Envelope bounds from Coulomb and oscillator tangents

(a) A particle in three dimensions has H = −∇² + V with V = −2/(r + 1) (ħ²/2m = 1). E(n, ℓ) is the level with n radial nodes and angular momentum ℓ. Enclose E(0, 2), E(0, 4) and E(1, 2).
(b) As in (a), with V = −2/(r + 2).
(c) As in (a), with V = −2/(r + 4).

Bounds are rounded outwards (lower ones down, upper ones up). Percentage gaps come from the rounded numbers as printed.

(a) Here V′ = 2/(r + 1)², and
  (r²V′)′ = 4r/(r + 1)³ ≥ 0
  (V′/r)′ = −2(3r + 1)/(r²(r + 1)³) ≤ 0
So V is convex in −1/r and concave in r². It lies above each tangent A − Z/r, with levels A − Z²/(2n + 2ℓ + 2)², and below each tangent B + ω²r², with levels B + ω(4n + 2ℓ + 3).

E(0, 2). The best Coulomb contact solves r³V′ = 18, near r = 10.8. At r = 11, Z = r²V′ = 121/72 and A = V + rV′ = −1/72, so E ≥ −1/72 − (121/432)² > −0.0924. For the oscillator r³V′ = 49/2 near 14.1. At r = 14, ω² = V′/(2r) = 1/3150 and B = V − rV′/2 = −44/225, so E ≤ −44/225 + 7√(1/3150) = √14/30 − 44/225 < −0.0708.

E(0, 4). The best Coulomb contact solves r³V′ = 50, near r = 26.9. At r = 27, Z = r²V′ = 729/392 and A = V + rV′ = −1/392, so E ≥ −1/392 − (729/3920)² > −0.0372. For the oscillator r³V′ = 121/2 near 32.2. At r = 32, ω² = V′/(2r) = 1/34848 and B = V − rV′/2 = −98/1089, so E ≤ −98/1089 + 11√(1/34848) = √2/24 − 98/1089 < −0.0310.

E(1, 2). The best Coulomb contact solves r³V′ = 32, near r = 17.8. At r = 18, Z = r²V′ = 648/361 and A = V + rV′ = −2/361, so E ≥ −2/361 − (81/361)² > −0.0559. For the oscillator r³V′ = 121/2 near 32.2. At r = 32, ω² = V′/(2r) = 1/34848 and B = V − rV′/2 = −98/1089, so E ≤ −98/1089 + 11√(1/34848) = √2/24 − 98/1089 < −0.0310.

The bounds, and their gap as a share of the state's kinetic energy, are
level | lower | upper | numerical (uncertified) | kinetic energy (uncertified) | gap
E(0, 2) | −0.0924 | −0.0708 | −0.09002 | 0.0746 | 29%
E(0, 4) | −0.0372 | −0.0310 | −0.03687 | 0.0341 | 18%
E(1, 2) | −0.0559 | −0.0310 | −0.05325 | 0.0462 | 54%

(b) Here V′ = 2/(r + 2)², and
  (r²V′)′ = 8r/(r + 2)³ ≥ 0
  (V′/r)′ = −2(3r + 2)/(r²(r + 2)³) ≤ 0
So V is convex in −1/r and concave in r².

E(0, 2). The best Coulomb contact solves r³V′ = 18, near r = 12.2. At r = 12, Z = r²V′ = 72/49 and A = V + rV′ = −1/49, so E ≥ −1/49 − (12/49)² = −193/2401 > −0.0804. For the oscillator r³V′ = 49/2 near 15.6. At r = 16, ω² = V′/(2r) = 1/5184 and B = V − rV′/2 = −13/81, so E ≤ −13/81 + 7√(1/5184) = −41/648 < −0.0632.

E(0, 4). The best Coulomb contact solves r³V′ = 50, near r = 28.6. At r = 29, Z = r²V′ = 1682/961 and A = V + rV′ = −4/961, so E ≥ −4/961 − (841/4805)² > −0.0348. For the oscillator r³V′ = 121/2 near 33.9. At r = 34, ω² = V′/(2r) = 1/44064 and B = V − rV′/2 = −53/648, so E ≤ −53/648 + 11√(1/44064) < −0.0293.

E(1, 2). The best Coulomb contact solves r³V′ = 32, near r = 19.5. At r = 19, Z = r²V′ = 722/441 and A = V + rV′ = −4/441, so E ≥ −4/441 − (361/1764)² > −0.0510. For the oscillator r³V′ = 121/2 near 33.9. At r = 34, ω² = V′/(2r) = 1/44064 and B = V − rV′/2 = −53/648, so E ≤ −53/648 + 11√(1/44064) < −0.0293.

The bounds, and their gap as a share of the state's kinetic energy, are
level | lower | upper | numerical (uncertified) | kinetic energy (uncertified) | gap
E(0, 2) | −0.0804 | −0.0632 | −0.07757 | 0.0573 | 30%
E(0, 4) | −0.0348 | −0.0293 | −0.03438 | 0.0299 | 18%
E(1, 2) | −0.0510 | −0.0293 | −0.04741 | 0.0377 | 58%

(c) Here V′ = 2/(r + 4)², and
  (r²V′)′ = 16r/(r + 4)³ ≥ 0
  (V′/r)′ = −2(3r + 4)/(r²(r + 4)³) ≤ 0
So V is convex in −1/r and concave in r².

E(0, 2). The best Coulomb contact solves r³V′ = 18, near r = 14.6. At r = 15, Z = r²V′ = 450/361 and A = V + rV′ = −8/361, so E ≥ −8/361 − (75/361)² > −0.0654. For the oscillator r³V′ = 49/2 near 18.2. At r = 18, ω² = V′/(2r) = 1/8712 and B = V − rV′/2 = −31/242, so E ≤ −31/242 + 7√(1/8712) = 7√2/132 − 31/242 < −0.0531.

E(0, 4). The best Coulomb contact solves r³V′ = 50, near r = 31.7. At r = 32, Z = r²V′ = 128/81 and A = V + rV′ = −1/162, so E ≥ −1/162 − (64/405)² > −0.0312. For the oscillator r³V′ = 121/2 near 37.1. At r = 37, ω² = V′/(2r) = 1/62197 and B = V − rV′/2 = −119/1681, so E ≤ −119/1681 + 11√(1/62197) < −0.0266.

E(1, 2). The best Coulomb contact solves r³V′ = 32, near r = 22.3. At r = 22, Z = r²V′ = 242/169 and A = V + rV′ = −2/169, so E ≥ −2/169 − (121/676)² > −0.0439. For the oscillator r³V′ = 121/2 near 37.1. At r = 37, ω² = V′/(2r) = 1/62197 and B = V − rV′/2 = −119/1681, so E ≤ −119/1681 + 11√(1/62197) < −0.0266.

The bounds, and their gap as a share of the state's kinetic energy, are
level | lower | upper | numerical (uncertified) | kinetic energy (uncertified) | gap
E(0, 2) | −0.0654 | −0.0531 | −0.06250 | 0.0398 | 31%
E(0, 4) | −0.0312 | −0.0266 | −0.03059 | 0.0242 | 19%
E(1, 2) | −0.0439 | −0.0266 | −0.03990 | 0.0282 | 61%